Bounds on the spin states of a linear bridge between two e_g³ ions

The cluster has five orbitals and eight electrons, with model parameters in eV:
- ion A: orbitals z² and x²−y² at ε = −6; U = 5, J = 0.8
- ligand L: orbital z at ε = −4; U = 4
- ion B: orbitals z² and x²−y² at ε = −6, with z² raised by 0.5; U = 5, J = 0.8
Each atom has Σ εᵢnᵢ + U Σ nᵢ↑nᵢ↓, plus Kanamori's (U − 5J/2)nᵢnⱼ − 2J Sᵢ·Sⱼ + J(c†ᵢ↑c†ᵢ↓cⱼ↓cⱼ↑ + h.c.) for each pair of its orbitals. The hopping −t Σσ (c†ᵢσ cⱼσ + h.c.) has t = 1.2 for A(z²)–L(z) and B(z²)–L(z).

E(S) is this finite model's lowest energy with total spin S, measured from −17.5 eV, the rounded minimum without hopping. Which spin is lowest, and how much of the Hilbert space does a proof need?

Bounds are rounded outwards (lower ones down, upper ones up, after a tiny safety margin that can shift even round values). Unless stated otherwise, differences and percentages come from the printed numbers, and those marked ≤ are rounded up.

Write n(s) for an atom with n electrons and spin s. The atomic multiplets used below are
- A: 2(0) at −7.8 and −6.2; 3(1/2) at −7; 4(0) at −2
- L: 0(0) at 0; 1(1/2) at −4; 2(0) at −4
- B: 2(0) at −7.443 and −5.557; 3(1/2) at −6.5; 4(0) at −1

Sort the states of spin S into classes by the multiplet on each atom. If a state's parts have lengths xₖ, then ⟨H⟩ ≥ Σ fₖxₖ² − 2Σ τₖₗxₖxₗ, where fₖ is class k's atomic energy and τₖₗ, for l < k, is the norm of the hopping between two classes. So this comparison matrix's lowest eigenvalue bounds E(S) from below. H also conserves the parity of the electron count in each of {A(z²), L(z), B(z²)}, A(x²−y²) and B(x²−y²), so each parity sector can have its own matrix, and E(S) is at least the least of their bounds. Numerically a lowest state lies in (even, even, even) for S = 0 and 1. There the matrix has eight classes for S = 0 and three classes for S = 1.

class | A L B | f | τ to earlier rows, S = 0 | τ to earlier rows, S = 1 | x² at the bound, S = 0 | true weight
1 | 3(1/2) 2(0) 3(1/2) | 0 | – | – | 0.881 | 0.881
2 | 4(0) 2(0) 2(0) | 4.057 | – | no such state | 0.006 | 0.006
3 | 2(0) 2(0) 4(0) | 4.7 | – | no such state | 0.002 | 0.002
4 | 4(0) 1(1/2) 3(1/2) | 5 | 1.20 to 1, 1.48 to 2 | 1.20 to 1 | 0.059 | 0.059
5 | 3(1/2) 1(1/2) 4(0) | 5.5 | 1.20 to 1, 1.20 to 3 | 1.20 to 1 | 0.047 | 0.047
6 | 4(0) 2(0) 2(0) | 5.943 | 0.823 to 4 | no such state | 0.0009 | 0.0009
7 | 2(0) 2(0) 4(0) | 6.3 | 1.20 to 5 | no such state | 0.001 | 0.001
8 | 4(0) 0(0) 4(0) | 14.5 | 1.70 to 4, 1.70 to 5 | no such state | 0.003 | 0.003

With their entries unrounded, the matrices' lowest eigenvalues are at least −0.5868 and −0.5017. Next, keep all states below a cut in f. Alone they give an upper bound. Keeping their coupling to the rest, whose own block is replaced by floors from its comparison matrix, gives a lower bound. For S = 0 the cuts keep 4, 4, 13 and 14 of 15 states. The last row is a verified diagonalization, and the others took 0.08 s in all.

method | E(0) | E(1)
classes by charge alone | ≥ −0.593 | ≥ −0.539
classes by multiplet | ≥ −0.587 | ≥ −0.518
classes by multiplet and parity | ≥ −0.587 | ≥ −0.502
cut at 1 eV | [−0.587, 0.001] | [−0.502, 0.001]
cut at 3 eV | [−0.587, 0.001] | [−0.502, 0.001]
cut at 6 eV | [−0.587, −0.540] | [−0.502, −0.501]
cut at 10 eV | [−0.587, −0.548] | [−0.502, −0.501]
all states | [−0.5868, −0.5867] | [−0.5017, −0.5016]

For S = 0 the multiplet bound in the sector shown is tight to 10⁻⁶ eV before rounding. The ground state is a singlet, and the triplet is 85.0 to 85.2 meV higher. Given its upper bound, the rows down to classes by charge alone already exclude the other spin shown.

With every hopping scaled, the bound by multiplet and parity and a numerical eigenvector give these brackets.

factor | E(0) | E(1) | width/|E(0)|
0.25 | [−0.03455, −0.03454] | [−0.03415, −0.03414] | ≤0.03%
0.5 | [−0.14025, −0.14024] | [−0.13402, −0.13401] | ≤0.01%
1.5 | [−1.36688, −1.36687] | [−1.03300, −1.03299] | ≤0.01%
2 | [−2.43533, −2.43532] | [−1.66752, −1.66751] | ≤0.01%